An exotic atom with two τ⁻, two p̄ and one K⁻ around a charge 5

Two τ⁻, two p̄ and one K⁻, with masses rounded to 11/3, 15/8 and 1, move in the continuum around a fixed point charge, with Coulomb forces alone: H = Σ (pᵢ²/(2mᵢ) − 5/rᵢ) + Σ 1/rᵢⱼ. The τ⁻ are spin-½ fermions. The p̄ are spin-½ fermions. Bound the lowest energy E.

Final and intermediate bounds are rounded outwards (lower ones down, upper ones up). Gaps come from the printed bounds.

1. No repulsion. The 1s orbitals have exponents 55/3, 75/8 and 5 and energies −275/6, −375/16 and −25/2, so E ≥ −2·(275/6) − 2·(375/16) − 25/2 = −3625/24 ≥ −151.05.

2. Pair projections. By Cauchy–Schwarz, 1/rᵢⱼ is at least 1/⟨rᵢⱼ⟩ times the projector on both being in 1s. For 1s exponents a and b, ⟨r⟩ = 3/(2a) + 3/(2b) − (3a² + 7ab + 3b²)/(2(a + b)³). With lengths in units of 1/5:
τ⁻τ⁻: ⟨r⟩ = 35/(16·(11/3)) ≤ 0.5966, and 5/0.5966 ≥ 8.380
τ⁻p̄: ⟨r⟩ = 3/(22/3) + 3/(15/4) − (3·(11/3)² + 7·(11/3)·(15/8) + 3·(15/8)²)/(2·(133/24)³) ≤ 0.9183, and 5/0.9183 ≥ 5.444
τ⁻K⁻: ⟨r⟩ = 3/(22/3) + 3/2 − (3·(11/3)² + 7·(11/3) + 3·1²)/(2·(14/3)³) ≤ 1.570, and 5/1.570 ≥ 3.184
p̄p̄: ⟨r⟩ = 35/(16·(15/8)) ≤ 1.167, and 5/1.167 ≥ 4.284
p̄K⁻: ⟨r⟩ = 3/(15/4) + 3/2 − (3·(15/8)² + 7·(15/8) + 3·1²)/(2·(23/8)³) ≤ 1.739, and 5/1.739 ≥ 2.875
Leaving 1s costs at least 34.37 for τ⁻, 17.57 for p̄ and 9.37 for K⁻. The projectors commute, so it's enough to list the extra energy by how many of each species stay in 1s:
(2, 2, 1): 8.380 + 4·5.444 + 2·3.184 + 4.284 + 2·2.875 = 46.558
(2, 2, 0): 9.37 + 8.380 + 4·5.444 + 4.284 = 43.81
(2, 1, 1): 17.57 + 8.380 + 2·5.444 + 2·3.184 + 2.875 = 46.081
(2, 1, 0): 17.57 + 9.37 + 8.380 + 2·5.444 = 46.208
(2, 0, 1): 2·17.57 + 8.380 + 2·3.184 = 49.888
(2, 0, 0): 2·17.57 + 9.37 + 8.380 = 52.89
(1, 2, 1): 34.37 + 2·5.444 + 3.184 + 4.284 + 2·2.875 = 58.476
(1, 2, 0): 34.37 + 9.37 + 2·5.444 + 4.284 = 58.912
In all other cases the excitations alone cost more than the first row. The least is at (2, 2, 0), so E ≥ −3625/24 + 43.81 = −64339/600 ≥ −107.24.

3. A trial state. The orbital e^(−ar) has ⟨p²⟩ = a² and ⟨1/r⟩ = a, and repels e^(−br) by ab(a² + 3ab + b²)/(a + b)³. Use e^(−17r) for τ⁻, e^(−6r) for p̄ and e^(−r) for K⁻, with opposite spins for the two τ⁻ and for the two p̄.
τ⁻: 17²/(22/3) − 5·17 ≤ −45.59
p̄: 6²/(15/4) − 5·6 = −20.4
K⁻: 1²/2 − 5 = −4.5
τ⁻τ⁻: ⟨1/r⟩ = 5·17/8 = 10.625
τ⁻p̄: ⟨1/r⟩ = 17·6·(17² + 3·17·6 + 6²)/23³ ≤ 5.290
τ⁻K⁻: ⟨1/r⟩ = 17·(17² + 3·17 + 1²)/18³ ≤ 0.994
p̄p̄: ⟨1/r⟩ = 5·6/8 = 3.75
p̄K⁻: ⟨1/r⟩ = 6·(6² + 3·6 + 1²)/7³ ≤ 0.963
E ≤ −2·45.59 − 2·20.4 − 4.5 + 10.625 + 4·5.290 + 2·0.994 + 3.75 + 2·0.963 ≤ −97.03.

Result: −107.24 ≤ E ≤ −97.03. The gap is 18.9% of the trial energy's rise above step 1, 54.02. The trial orbitals correspond to charges of about 4.64 for τ⁻, 3.20 for p̄ and 1.00 for K⁻. Step 2 is limited by the escape of one K⁻ from 1s, which saves 2.748 against (2, 2, 1).

Second case. Two τ⁻, two p̄ and one K⁻, with masses rounded to 11/3, 15/8 and 1, move in the continuum around a fixed point charge, with Coulomb forces alone: H = Σ (pᵢ²/(2mᵢ) − 12/rᵢ) + Σ 1/rᵢⱼ.

1. No repulsion. The 1s orbitals have exponents 44, 45/2 and 12 and energies −264, −135 and −72, so E ≥ −2·264 − 2·135 − 72 = −870.

2. Pair projections. With lengths in units of 1/12:
τ⁻τ⁻: ⟨r⟩ = 35/(16·(11/3)) ≤ 0.5966, and 12/0.5966 ≥ 20.11
τ⁻p̄: ⟨r⟩ = 3/(22/3) + 3/(15/4) − (3·(11/3)² + 7·(11/3)·(15/8) + 3·(15/8)²)/(2·(133/24)³) ≤ 0.9183, and 12/0.9183 ≥ 13.06
τ⁻K⁻: ⟨r⟩ = 3/(22/3) + 3/2 − (3·(11/3)² + 7·(11/3) + 3·1²)/(2·(14/3)³) ≤ 1.570, and 12/1.570 ≥ 7.64
p̄p̄: ⟨r⟩ = 35/(16·(15/8)) ≤ 1.167, and 12/1.167 ≥ 10.28
p̄K⁻: ⟨r⟩ = 3/(15/4) + 3/2 − (3·(15/8)² + 7·(15/8) + 3·1²)/(2·(23/8)³) ≤ 1.739, and 12/1.739 ≥ 6.90
Leaving 1s costs at least 198 for τ⁻, 101.2 for p̄ and 54 for K⁻.
(2, 2, 1): 20.11 + 4·13.06 + 2·7.64 + 10.28 + 2·6.90 = 111.71
(2, 2, 0): 54 + 20.11 + 4·13.06 + 10.28 = 136.63
(2, 1, 1): 101.2 + 20.11 + 2·13.06 + 2·7.64 + 6.90 = 169.61
(1, 2, 1): 198 + 2·13.06 + 7.64 + 10.28 + 2·6.90 = 255.84
In all other cases the excitations alone cost more than the first row. The least is at (2, 2, 1), so E ≥ −870 + 111.71 ≥ −758.3.

3. A trial state. Use e^(−42r) for τ⁻, e^(−20r) for p̄ and e^(−9r) for K⁻, with opposite spins for the two τ⁻ and for the two p̄.
τ⁻: 42²/(22/3) − 12·42 ≤ −263.4
p̄: 20²/(15/4) − 12·20 ≤ −133.3
K⁻: 9²/2 − 12·9 = −67.5
τ⁻τ⁻: ⟨1/r⟩ = 5·42/8 = 26.25
τ⁻p̄: ⟨1/r⟩ = 42·20·(42² + 3·42·20 + 20²)/62³ ≤ 16.51
τ⁻K⁻: ⟨1/r⟩ = 42·9·(42² + 3·42·9 + 9²)/51³ ≤ 8.49
p̄p̄: ⟨1/r⟩ = 5·20/8 = 12.5
p̄K⁻: ⟨1/r⟩ = 20·9·(20² + 3·20·9 + 9²)/29³ ≤ 7.54
E ≤ −2·263.4 − 2·133.3 − 67.5 + 26.25 + 4·16.51 + 2·8.49 + 12.5 + 2·7.54 ≤ −724.0.

Result: −758.3 ≤ E ≤ −724.0. The gap is 23.5% of the trial energy's rise above step 1, 146. The trial orbitals correspond to charges of about 11.5 for τ⁻, 10.7 for p̄ and 9.00 for K⁻.

Third case. Two τ⁻, two p̄ and one K⁻, with masses rounded to 11/3, 15/8 and 1, move in the continuum around a fixed point charge, with Coulomb forces alone: H = Σ (pᵢ²/(2mᵢ) − 20/rᵢ) + Σ 1/rᵢⱼ.

1. No repulsion. The 1s orbitals have exponents 220/3, 75/2 and 20 and energies −2200/3, −375 and −200, so E ≥ −2·(2200/3) − 2·375 − 200 = −7250/3 ≥ −2416.7.

2. Pair projections. With lengths in units of 1/20:
τ⁻τ⁻: ⟨r⟩ = 35/(16·(11/3)) ≤ 0.5966, and 20/0.5966 ≥ 33.52
τ⁻p̄: ⟨r⟩ = 3/(22/3) + 3/(15/4) − (3·(11/3)² + 7·(11/3)·(15/8) + 3·(15/8)²)/(2·(133/24)³) ≤ 0.9183, and 20/0.9183 ≥ 21.77
τ⁻K⁻: ⟨r⟩ = 3/(22/3) + 3/2 − (3·(11/3)² + 7·(11/3) + 3·1²)/(2·(14/3)³) ≤ 1.570, and 20/1.570 ≥ 12.73
p̄p̄: ⟨r⟩ = 35/(16·(15/8)) ≤ 1.167, and 20/1.167 ≥ 17.13
p̄K⁻: ⟨r⟩ = 3/(15/4) + 3/2 − (3·(15/8)² + 7·(15/8) + 3·1²)/(2·(23/8)³) ≤ 1.739, and 20/1.739 ≥ 11.50
Leaving 1s costs at least 550 for τ⁻, 281.2 for p̄ and 150 for K⁻.
(2, 2, 1): 33.52 + 4·21.77 + 2·12.73 + 17.13 + 2·11.50 = 186.19
(2, 2, 0): 150 + 33.52 + 4·21.77 + 17.13 = 287.73
(2, 1, 1): 281.2 + 33.52 + 2·21.77 + 2·12.73 + 11.50 = 395.22
(1, 2, 1): 550 + 2·21.77 + 12.73 + 17.13 + 2·11.50 = 646.4
In all other cases the excitations alone cost more than the first row. The least is at (2, 2, 1), so E ≥ −7250/3 + 186.19 ≥ −2230.5.

3. A trial state. Use e^(−71r) for τ⁻, e^(−34r) for p̄ and e^(−17r) for K⁻, with opposite spins for the two τ⁻ and for the two p̄.
τ⁻: 71²/(22/3) − 20·71 ≤ −732.5
p̄: 34²/(15/4) − 20·34 ≤ −371.7
K⁻: 17²/2 − 20·17 = −195.5
τ⁻τ⁻: ⟨1/r⟩ = 5·71/8 ≤ 44.38
τ⁻p̄: ⟨1/r⟩ = 71·34·(71² + 3·71·34 + 34²)/105³ ≤ 28.03
τ⁻K⁻: ⟨1/r⟩ = 71·17·(71² + 3·71·17 + 17²)/88³ ≤ 15.86
p̄p̄: ⟨1/r⟩ = 5·34/8 = 21.25
p̄K⁻: ⟨1/r⟩ = 34·17·(34² + 3·34·17 + 17²)/51³ ≤ 13.86
E ≤ −2·732.5 − 2·371.7 − 195.5 + 44.38 + 4·28.03 + 2·15.86 + 21.25 + 2·13.86 ≤ −2166.7.

Result: −2230.5 ≤ E ≤ −2166.7. The gap is 25.5% of the trial energy's rise above step 1, 250. The trial orbitals correspond to charges of about 19.4 for τ⁻, 18.1 for p̄ and 17.0 for K⁻.